Building Bazley's bound for ¹A₁, ³A₁ and ³E in LiH₄⁵⁺ (trigonal bipyramid, R = 2.5 bohr)

Two electrons move in the continuum around fixed nuclei: Li and H(1) are the poles of a trigonal bipyramid with every edge R, and H(2), H(3) and H(4) go round its equator, where R = 2.5. In atomic units Ĥ = h₁ + h₂ + 1/r₁₂, with h = −∇²/2 − 3/r_Li − 1/r_H(1) − 1/r_H(2) − 1/r_H(3) − 1/r_H(4). Energies omit the nuclear repulsion, 6·1/2.5 + 3·3/2.5 + 3/4.082 ≈ 6.735. The point group is C3v, with Li at (0, 0, 1.46), H(1) at (0, 0, −2.62) and H(2) at (1.44, 0, −0.58) and the others placed by symmetry. In each of the sectors ¹A₁ (totally symmetric), ³A₁ and ³E (transforming like x), the levels are E₀ ≤ E₁ ≤ …, with each multiplet counted once. Which configurations carry the lower bound on E₀?

Bounds are rounded outwards (lower ones down, upper ones up). Gaps and percentages come from the printed numbers.

The states of h below −1.24 are counted by the eigenvalues above 1 of its Birman–Schwinger kernel. Expanding that in 1925 Sturmians, with a bound on the rest, shows that eigenvalue number 25 is at most 0.984, so there are only 24: 9×a₁ + 7×e + a₂. Gaussian orbitals |i⟩ approximate those, and 4×a₁ + 2×e more, marked °, allow for correlation. Bounds on their residuals prove h ≥ Σ eᵢ|i⟩⟨i| − 1.24(1 − P), where P projects on all 32. These are the main ones used below, with their radius about the centre of charge, their mean inverse distance from each kind of centre (which shows where they sit) and their e:

orbital | √⟨r²⟩ | ⟨1/r_Li⟩ | ⟨1/r_H(1)⟩ | ⟨1/r_H(2)⟩ | e
1a₁ | 1.54 | 2.99 | 0.25 | 0.40 | −5.953
2a₁ | 1.49 | 0.59 | 0.42 | 0.67 | −3.285
1e | 1.84 | 0.57 | 0.33 | 0.60 | −2.756
3a₁ | 2.23 | 0.51 | 0.82 | 0.48 | −2.503
2e | 2.2 | 0.66 | 0.32 | 0.52 | −2.259
4a₁ | 2.6 | 0.79 | 0.22 | 0.34 | −2.255
5a₁ | 2.5 | 0.54 | 0.78 | 0.49 | −1.970
6a₁ | 2.8 | 0.44 | 0.33 | 0.43 | −1.821
4e | 3.3 | 0.35 | 0.35 | 0.37 | −1.567
5e | 3.1 | 0.41 | 0.33 | 0.36 | −1.507
9a₁ | 4.1 | 0.38 | 0.21 | 0.27 | −1.291
8e° | 2.6 | 0.49 | 0.35 | 0.84 | −0.801
12a₁° | 2.7 | 2.23 | 0.32 | 0.35 | −0.649

Without repulsion a configuration has its bare energy, the sum of its e. A state with an electron outside P is only known to lie above −5.953 − 1.24 = −7.193, a ceiling on every bound from these orbitals. Bazley's projection restores part of the repulsion: by Cauchy–Schwarz, 1/r₁₂ is at least the operator that is (Q r₁₂ Q)⁻¹ on a set Q of configurations and 0 elsewhere, so that replacement lowers every level. A bound is set either by an eigenvalue of the matrix inside Q or by something left outside. Q starts from the lowest configuration. Each later step adds the lowest one outside if that holds the bound down, and otherwise the one that gains most at that step. The first few give a certificate: with their bare energies D on a diagonal and a rounded matrix M ≥ Q r₁₂ Q, completing squares in D + M⁻¹ − x leaves as many negative ones as there are eigenvalues below x. That is done with the exact M⁻¹ and shown rounded, without terms under 0.0005, and rounding M and x can leave it a little below the table's row for the same configurations. The conclusions use each table's last row, and not these short certificates.

¹A₁ has 13·14/2 (a₁⊗a₁) + 9·10/2 (e⊗e) + 1·2/2 (a₂⊗a₂) = 137 configurations. From above, 128 correlated Gaussians give −10.1924, which leaves 1.7136 to recover from bare (1a₁)².

added to Q | its bare energy | bound set by | E₀ ≥ | recovered
(1a₁)² | −5.953 − 5.953 = −11.906 | Q's matrix | −10.541 | 79.7%
1a₁ 4a₁ | −5.953 − 2.255 = −8.208 | Q's matrix | −10.521 | 80.8%
1a₁ 12a₁° | −5.953 − 0.649 = −6.602 | Q's matrix | −10.495 | 82.3%
1a₁ 9a₁ | −5.953 − 1.291 = −7.244 | Q's matrix | −10.484 | 83.0%
1a₁ 2a₁ | −5.953 − 3.285 = −9.238 | Q's matrix | −10.474 | 83.6%
1a₁ 6a₁ | −5.953 − 1.821 = −7.774 | Q's matrix | −10.464 | 84.2%
1a₁ 5a₁ | −5.953 − 1.970 = −7.923 | Q's matrix | −10.456 | 84.6%
all 137 |  | Q's matrix | −10.344 | 91.2%

For the first three, with x = −10.499:

rows of M | rows of M⁻¹, to four decimals | diagonal of D + M⁻¹ − x
0.734  −0.151  −0.136 | 1.4190  0.1446  0.1450 | 0.0120
−0.151  1.800  −0.317 | 0.1446  0.5898  0.1255 | 2.8808
−0.136  −0.317  1.647 | 0.1450  0.1255  0.6433 | 4.5403

The quadratic form is about 4.540(v₃ + 0.032v₁ + 0.028v₂)² + 2.877(v₂ + 0.049v₁)² + 0.0005v₁². Outside Q nothing is below 1a₁ 2a₁ at −9.238, so E₀ ≥ −10.499, against the table's −10.495.

³A₁ has 13·12/2 (a₁⊗a₁) + 9·8/2 (e⊗e) = 114 configurations. From above, 256 correlated Gaussians give −8.7480, which leaves 0.4900 to recover from bare 1a₁ 2a₁.

added to Q | its bare energy | bound set by | E₀ ≥ | recovered
1a₁ 2a₁ | −5.953 − 3.285 = −9.238 | Q's matrix | −8.786 | 92.2%
1a₁ 3a₁ | −5.953 − 2.503 = −8.456 | Q's matrix | −8.774 | 94.7%
1a₁ 5a₁ | −5.953 − 1.970 = −7.923 | Q's matrix | −8.770 | 95.5%
1a₁ 6a₁ | −5.953 − 1.821 = −7.774 | Q's matrix | −8.768 | 95.9%
2a₁ 4a₁ | −3.285 − 2.255 = −5.540 | Q's matrix | −8.767 | 96.1%
1a₁ 4a₁ | −5.953 − 2.255 = −8.208 | Q's matrix | −8.766 | 96.3%
2a₁ 12a₁° | −3.285 − 0.649 = −3.934 | Q's matrix | −8.765 | 96.5%
all 114 |  | Q's matrix | −8.755 | 98.6%

For the first three, with x = −8.772:

rows of M | rows of M⁻¹, to four decimals | diagonal of D + M⁻¹ − x
2.22  −0.60  −0.19 | 0.4871  0.1155  0.0639 | 0.0211
−0.60  3.04  −0.92 | 0.1155  0.3887  0.1220 | 0.7047
−0.19  −0.92  3.11 | 0.0639  0.1220  0.3615 | 1.2105

The quadratic form is about 1.211(v₃ + 0.053v₁ + 0.101v₂)² + 0.692(v₂ + 0.157v₁)² + 0.0006v₁². Outside Q nothing is below 1a₁ 4a₁ at −8.208, so E₀ ≥ −8.772, against the table's −8.770.

³E has 13·9 (a₁⊗e) + 9·8/2 (e⊗e) + 9·1 (e⊗a₂) = 162 configurations. From above, 128 correlated Gaussians give −8.2178, which leaves 0.4912 to recover from bare 1a₁ 1e.

added to Q | its bare energy | bound set by | E₀ ≥ | recovered
1a₁ 1e | −5.953 − 2.756 = −8.709 | Q's matrix | −8.249 | 93.6%
1a₁ 4e | −5.953 − 1.567 = −7.520 | Q's matrix | −8.244 | 94.7%
1e 4a₁ | −2.756 − 2.255 = −5.011 | Q's matrix | −8.242 | 95.1%
1a₁ 2e | −5.953 − 2.259 = −8.212 | Q's matrix | −8.240 | 95.5%
1a₁ 5e | −5.953 − 1.507 = −7.460 | Q's matrix | −8.239 | 95.7%
1a₁ 8e° | −5.953 − 0.801 = −6.754 | Q's matrix | −8.238 | 95.9%
2a₁ 2e | −3.285 − 2.259 = −5.544 | Q's matrix | −8.237 | 96.1%
all 162 |  | Q's matrix | −8.228 | 97.9%

For the first three, with x = −8.244:

rows of M | rows of M⁻¹, to four decimals | diagonal of D + M⁻¹ − x
2.18  −0.34  −0.17 | 0.4678  0.0453  0.0260 | 0.0028
−0.34  3.50  0.02 | 0.0453  0.2901  0.0006 | 1.0141
−0.17  0.02  3.02 | 0.0260  0.0006  0.3326 | 3.5656

The quadratic form is about 3.566(v₃ + 0.007v₁)² + 1.014(v₂ + 0.045v₁)² + 0.0006v₁². Outside Q nothing is below 1a₁ 2e at −8.212, so E₀ ≥ −8.244, against the table's −8.242.

Taking out of the full Q every configuration with an orbital of one symmetry lowers the bounds by:

orbitals | ¹A₁ | ³A₁ | ³E
a₁ | 1.562 (to bare (1a₁)²) | 0.483 (to bare 1a₁ 2a₁) | 0.481 (to bare 1a₁ 1e)
e | 0.032 | 0.003 | 0.481 (to bare 1a₁ 1e)
a₂ | under 0.001 | unused | under 0.001

The full bounds took 24 s. In the vector that attains each (uncertified), the slack comes from the projected repulsion and from replacing h by e. Those two parts reach from the unrounded bound up to that vector's own true energy, and so need not add up to the gap to the Gaussians' upper bound. That gap is also given relative to the ionization energy (the ion's ground energy, from a separate trial function, less this level's upper bound: −5.951 + 10.192 = 4.241 for ¹A₁, −5.951 + 8.748 = 2.797 for ³A₁, −5.951 + 8.217 = 2.266 for ³E).

sector | leading weights | true − projected repulsion | ⟨h₁ + h₂⟩ − bare | gap
¹A₁ | (1a₁)² 0.978, 1a₁ 2a₁ 0.0071, 1a₁ 4a₁ 0.0045 | 1.6347 − 1.4780 = 0.1567 | 0.0150 | 0.1516 (3.6%)
³A₁ | 1a₁ 2a₁ 0.966, 1a₁ 3a₁ 0.029, 1a₁ 5a₁ 0.0018 | 0.4576 − 0.4541 = 0.0035 | 0.0039 | 0.0070 (0.25%)
³E | 1a₁ 1e 0.929, 1a₁ 2e 0.066, 1a₁ 4e 0.0023 | 0.4492 − 0.4416 = 0.0076 | 0.0044 | 0.0102 (0.45%)